The best order of 7 unequal ions in a linear harmonic trap

7 classical particles move on the x axis: 3 of kind A (charge q = 1, trap energy 0.5x²), 2 of kind B (charge q = 2, trap energy x²), 1 of kind C (charge q = 4, trap energy x²) and 1 of kind D (charge q = 4, trap energy 1.5x²). A pair at distance r adds qq′/r. Find the order in the ground state, and enclose its energy E₀.

Bounds, including the cost of other orders, are rounded outwards (lower ones down, upper ones up), and the closest rival's energy down and its slack up. Percentages come from the printed bounds.

Clusters first. Write each trap energy as kx²/2. The k total 12, so Lagrange's identity bounds the trap energy below by Σ_pairs kk′r²/24, and each pair can be minimized alone.
pair | number | energy | best r | minimum
AA | 3 | (1/24)r² + 1/r | 2.289 | 0.6552
AB | 6 | (1/12)r² + 2/r | 2.289 | 1.3104
AC | 3 | (1/12)r² + 4/r | 2.884 | 2.0801
AD | 3 | (1/8)r² + 4/r | 2.52 | 2.3811
BB | 1 | (1/6)r² + 4/r | 2.289 | 2.6207
BC | 2 | (1/6)r² + 8/r | 2.884 | 4.1602
BD | 2 | (1/4)r² + 8/r | 2.52 | 4.7622
CD | 1 | (1/4)r² + 16/r | 3.175 | 7.5595
So E₀ ≥ 51.23. The sum of a triple's three such pair energies has the minimum (certified as below) AAA 2.193 (×1), ABA 3.572 (×6), AAC 5.195 (×3), ADA 5.879 (×3), ABB 5.759 (×3), ABC 8.080 (×6), ABD 9.158 (×6), CAD 12.777 (×3), BBC 11.859 (×1), BBD 13.382 (×1), CBD 17.648 (×2). Each pair lies in 5 triples, and dividing the total by 5 gives E₀ ≥ 55.28. The 35 clusters of 4, divided by 10, give 58.53. The 21 clusters of 5, divided by 10, give 61.15.

In a fixed order each pair energy is convex in x′ − x, so it lies above its tangent at trial positions, a constant force qq′/r². The particles then decouple. With G the net force on one from the others, minimizing kx²/2 − Gx gives E ≥ E_trial − Σ (kx − G)²/(2k) for that whole order. Take CAABBAD at −3.04, −1.77, −1.13, −0.38, 0.53, 1.32, 2.45. For each later particle, a row gives the distance, the pair energy and the force on that particle.
C₁ | 1.27, 3.1496, 2.48 | 1.91, 2.0942, 1.096 | 2.66, 3.0075, 1.131 | 3.57, 2.2409, 0.628 | 4.36, 0.9174, 0.21 | 5.49, 2.9144, 0.531
A₂ | 0.64, 1.5625, 2.441 | 1.39, 1.4388, 1.035 | 2.3, 0.8696, 0.378 | 3.09, 0.3236, 0.105 | 4.22, 0.9479, 0.225
A₃ | 0.75, 2.6667, 3.556 | 1.66, 1.2048, 0.726 | 2.45, 0.4082, 0.167 | 3.58, 1.1173, 0.312
B₄ | 0.91, 4.3956, 4.83 | 1.7, 1.1765, 0.692 | 2.83, 2.8269, 0.999
B₅ | 0.79, 2.5316, 3.205 | 1.92, 4.1667, 2.17
A₆ | 1.13, 3.5398, 3.133
particle | G | kx | slack
C₁ | −6.076 | −6.08 | 4.0×10⁻⁶
A₂ | −1.704 | −1.77 | 0.0022
A₃ | −1.224 | −1.13 | 0.0044
B₄ | −0.799 | −0.76 | 0.00038
B₅ | 1.187 | 1.06 | 0.0040
A₆ | 1.246 | 1.32 | 0.0027
D₇ | 7.37 | 7.35 | 6.7×10⁻⁵
The rows' pair energies sum to 14.324 + 5.1424 + 5.397 + 8.399 + 6.6983 + 3.5398, and the trap adds 21.7468. The minimum for CAABBAD is therefore in [65.233, 65.248].

trial for CAABBAD | lower | upper | gap/E₀
equal spacing 0.9 from −3, matched to the equilibrium | 47 | 67 | 31%
equilibrium rounded to 0.1 | 64.0 | 65.4 | 2.1%
equilibrium rounded to 0.01 | 65.233 | 65.248 | 0.023%
equilibrium rounded to 0.001 | 65.246561 | 65.246637 | 0.00012%
Measured from the final upper bound, the cluster bounds leave 21%, 15%, 10% and 6.3%.

The closest rival, CABBAAD, taken at −3.02, −1.72, −0.9, 0.02, 0.76, 1.36, 2.47, has the unbalanced forces 0.008, −0.044, 0.007, 0.113, −0.085, −0.009, 0.0003, so it can't go below its energy less its slack, 65.2953 − 0.0079 = 65.2874. Certifying all 210 orders (up to reflection) at their equilibria, in interval arithmetic, took 0.3 s. The table has the lowest 14 and the highest two.
rank | order | spacings | E, at least
1 | CAABBAD | 1.27, 0.63, 0.75, 0.92, 0.78, 1.13 | 65.246632
2 | CABBAAD | 1.30, 0.82, 0.92, 0.73, 0.60, 1.11 | 65.2949
3 | CABABAD | 1.29, 0.82, 0.74, 0.73, 0.78, 1.13 | 65.3042
4 | CAABABD | 1.27, 0.63, 0.75, 0.73, 0.75, 1.36 | 65.382
5 | ADABBAC | 1.27, 1.06, 0.76, 0.93, 0.83, 1.30 | 65.408
6 | CAAABBD | 1.26, 0.62, 0.58, 0.72, 0.94, 1.37 | 65.411
7 | ADBBAAC | 1.28, 1.28, 0.93, 0.76, 0.64, 1.27 | 65.441
8 | CABAABD | 1.29, 0.81, 0.73, 0.56, 0.74, 1.35 | 65.475
9 | CBABAAD | 1.54, 0.77, 0.73, 0.73, 0.60, 1.11 | 65.487
10 | ADBABAC | 1.28, 1.27, 0.74, 0.74, 0.82, 1.30 | 65.489
11 | CBAABAD | 1.53, 0.76, 0.57, 0.72, 0.77, 1.13 | 65.531
12 | CBBAAAD | 1.55, 0.96, 0.72, 0.56, 0.59, 1.10 | 65.561
13 | ADABABC | 1.27, 1.05, 0.76, 0.74, 0.77, 1.54 | 65.595
14 | AADBBAC | 0.79, 1.11, 1.23, 0.95, 0.83, 1.30 | 65.643
209 | BAACDAB | 0.84, 0.60, 0.96, 1.50, 1.04, 0.88 | 71.77
210 | BAAACDB | 0.83, 0.59, 0.57, 0.94, 1.50, 1.36 | 71.90
The first equilibrium's energy is at most 65.246633. So 65.246632 ≤ E₀ ≤ 65.246633, and the ground state is CAABBAD. Any inequivalent order costs at least 0.048 more, about 0.074% of E₀.